Ground state of 6 logarithmic charges on the interval (−1, 2) beside 3 fixed charges

6 classical unit charges move on the interval (−1, 2), with the pair energy −ln|x − x′|. Each also has the energy U(x) = −2 ln|x + 1| − ln|x| − 2 ln|x − 2|, from a charge 2 fixed at −1, a charge 1 fixed at 0 and a charge 2 fixed at 2. Find the lowest energy E₀, and how many charges lie on each side of 0.

Bounds, including the cost of any other n, are rounded outwards (lower ones down, upper ones up). Gaps come from the printed bounds.

With the order fixed, and the number n of charges left of 0, every term is convex, so the energy lies above its tangent plane and a stationary point is that sector's minimum. Following Stieltjes, let y = Π(x − x_i). The force on x_i from the other mobile charges is y″/(2y′), and must equal U′ = −2/(x + 1) − 1/x − 2/(x − 2). So (x³ − x² − 2x)y″ + (10x² − 6x − 4)y′ vanishes at all 6 zeros of y, and is a multiple of y. The leading power fixes the factor as 90x + λ, with λ still free.

Moving 90xy to the left leaves a tridiagonal eigenvalue problem for λ:
1 ↦ −90x
x ↦ −80x² − 6x − 4
x² ↦ −68x³ − 14x² − 12x
x³ ↦ −54x⁴ − 24x³ − 24x²
x⁴ ↦ −38x⁵ − 36x⁴ − 40x³
x⁵ ↦ −20x⁶ − 50x⁵ − 60x⁴
x⁶ ↦ −66x⁶ − 84x⁵
The leading minors of λ minus this matrix, by the three-term recursion, are
λ
λ² + 6λ − 360
λ³ + 20λ² − 1236λ − 5040
λ⁴ + 44λ³ − 2388λ² − 44496λ + 466560
λ⁵ + 80λ⁴ − 2964λ³ − 173664λ² + 1534464λ + 27682560
λ⁶ + 130λ⁵ − 1244λ⁴ − 422184λ³ − 1704096λ² + 205856640λ + 320371200
λ⁷ + 196λ⁶ + 5656λ⁵ − 638688λ⁴ − 24588720λ³ + 385141824λ² + 11329009920λ − 25362201600

The last has 7 real roots. Each gives a y with a different n, as isolating its zeros in interval arithmetic shows, so every sector is covered. Σx and E use the unrounded zeros.
λ | Σx | zeros | n | E, at least
−120.507 | −2.725 | −0.874, −0.721, −0.539, −0.351, −0.182, −0.057 | 6 | 22.0616
−81.956 | −0.798 | −0.85, −0.668, −0.457, −0.248, −0.082, 1.507 | 5 | 10.8046
−48.68 | 0.866 | −0.819, −0.601, −0.353, −0.126, 1.138, 1.627 | 4 | 3.4074
−20.839 | 2.258 | −0.78, −0.514, −0.217, 0.791, 1.291, 1.686 | 3 | −0.7406
2.109 | 3.405 | −0.729, −0.395, 0.483, 0.95, 1.375, 1.722 | 2 | −2.170755
24.129 | 4.506 | −0.647, 0.261, 0.649, 1.058, 1.437, 1.749 | 1 | −1.1670
49.744 | 5.787 | 0.148, 0.434, 0.786, 1.153, 1.493, 1.774 | 0 | 2.5825
Each sector attains its E, so −2.170755 ≤ E₀ ≤ −2.170754, with n = 2. Any other n costs at least 1.0 more. For n = 2, y ≈ x⁶ − 3.405x⁵ + 2.459x⁴ + 2.048x³ − 2.233x² − 0.1648x + 0.3126.

Cluster bounds, for comparison. Averaging over all subsets of m charges, E is 30/(m(m − 1)) times the mean energy of a subset in the weaker field tU, with t = (m − 1)/5. The same equation gives a subset's minimum. The last column is the gap per pair, relative to the unit coupling.
m | t | best positions | minimum | factor | lower bound | gap
2 | 1/5 | −0.59, 1.485 | −0.82622 | 15 | −12.394 | 68%
3 | 2/5 | −0.624, 0.729, 1.622 | −1.48866 | 5 | −7.444 | 35%
4 | 3/5 | −0.638, 0.452, 1.125, 1.686 | −1.82719 | 5/2 | −4.568 | 16%
5 | 4/5 | −0.731, −0.35, 0.656, 1.229, 1.688 | −1.99449 | 3/2 | −2.992 | 5.5%